Four bosons in a double well, in one dimension

Four bosons (ħ = m = 1) move in the continuum on the whole line, in the potential v(x) = −6 exp(−(x + 1.5)²) − 5 exp(−(x − 1.5)²). They have the softened dipolar repulsion w(r) = 2/(r² + 1)^(3/2). E is the lowest level, and E′ the second level.

Bounds, including those on v, orbital energies and Onsager's cost, are rounded outwards (lower ones down, upper ones up). Gaps and the percentage recovered come from the printed numbers.

Cutting the line at ±13 with Neumann conditions can only lower E, and v ≥ −0.001 outside. With one, two, three or four particles out there, their repulsion dropped and the rest bounded as below, the energy is at least −10.987 − 0.001 = −10.988, −8.003 − 2 × 0.001 = −8.005, −4.465 − 3 × 0.001 = −4.468 or −4 × 0.001 = −0.004. So a lower bound for |x| < 13 holds on the whole line, up to −10.988.

Inside the cuts, orbitals 1 to 5 have energies of at least −4.465, −3.619, −1.898, −1.273, −0.236. Dropping w gives E ≥ −4 × 4.465 = −17.860.

Onsager: w is positive definite, so the four particles with countercharges 1.8 and 1.2 at −1.5 and 1.5 have energy ≥ 0, self-terms included. In place of their repulsion, v gains 1.8w(|x + 1.5|) + 1.2w(|x − 1.5|), at a cost of ½(4 + 1.8² + 1.2²)w(0) + 2.16w(3) ≤ 8.817. The new levels inside the cuts give E ≥ −4 × 1.623 − 8.817 = −15.309, recovering 53% of w's effect (about 4.79).

A preliminary trial state gives E ≤ −13.04. Bazley's inequality w ≥ P[P(w + c)⁻¹P]⁻¹P − c holds for any projection P and shift c > 0. If P keeps the orbital products with energy under the cutoff −13.04 + 6c, all others stay at or above −13.04, and a finite matrix gives the bound. Projected singly, the pairs in the orbitals (1,1,1,1), even or odd under exchange, would trade means for harmonic means:
pair | number | ⟨w⟩ | 1/⟨1/(w + 0.05)⟩ − 0.05
(1,1) even | 6 | 1.454 | 1.186
First order is about −17.860 + 6 × 1.454 ≈ −9.136. The cutoff −12.74 keeps 22 states and gives −13.513. The best trial state's main configurations in the first eight orbitals have these uncertified weights.
orbitals | energy | in that matrix's lowest state | in the best trial state
(1,1,2,2) | −2 × 4.465 − 2 × 3.619 = −16.168 | 0.9565 | 0.9346
(1,1,1,2) | −3 × 4.465 − 3.619 = −17.014 | 0.0379 | 0.0387
(1,1,2,5) | −2 × 4.465 − 3.619 − 0.236 = −12.785 | 0.0008 | 0.0059
(1,1,4,4) | −2 × 4.465 − 2 × 1.273 = −11.476 | left out | 0.0033
(1,2,2,5) | −4.465 − 2 × 3.619 − 0.236 = −11.939 | left out | 0.0027
(2,2,3,3) | −2 × 3.619 − 2 × 1.898 = −11.034 | left out | 0.0025
(1,2,2,3) | −4.465 − 2 × 3.619 − 1.898 = −13.601 | 0.0011 | 0.0014
all others | – | 0.0037 | 0.0109

Rayleigh–Ritz with walls at ±13 gives upper bounds, and gaps are relative to w's effect, 4.79.
c | cutoff | Neumann states | lower | upper | gap | time
0.05 | −12.74 | 22 | −13.52 | −12.99 | 11% | 0.12 s
0.3 | −11.24 | 54 | −13.25 | −13.03 | 4.6% | 0.16 s
0.7 | −8.84 | 168 | −13.123 | −13.060 | 1.3% | 0.25 s
1 | −7.04 | 431 | −13.097 | −13.066 | 0.65% | 0.53 s
1.5 | −4.04 | 1455 | −13.080 | −13.069 | 0.23% | 2.4 s
So −13.080 ≤ E ≤ −13.069. Removing particles in turn leaves three particles in [−10.9793, −10.9744], costing 2.0897 to 2.1056, then two particles in [−8.00281, −8.00280], costing 2.97159 to 2.97650, then one particle in [−4.46405, −4.46404], costing 3.53875 to 3.53877.

The same method encloses the other states.
state | bound without w (inside the cuts) | main orbitals and weight | lower | upper | minus E
second level | −17.014 | (1,1,1,2), 89% | −12.640 | −12.612 | [0.429, 0.468]
third level | −16.168 | (1,2,2,2), 85% | −11.156 | −11.132 | [1.913, 1.948]

Other repulsions give:
w | E | E′ − E
0.2/(r² + 1)^(3/2) | [−16.9910, −16.9897] | [0.43928, 0.44128]
0.5/(r² + 1)^(3/2) | [−15.8839, −15.8807] | [0.1782, 0.1861]
1/(r² + 1)^(3/2) | [−14.791, −14.769] | [0.181, 0.223]
3/(r² + 1)^(3/2) | [−11.652, −11.590] | [0.887, 0.998]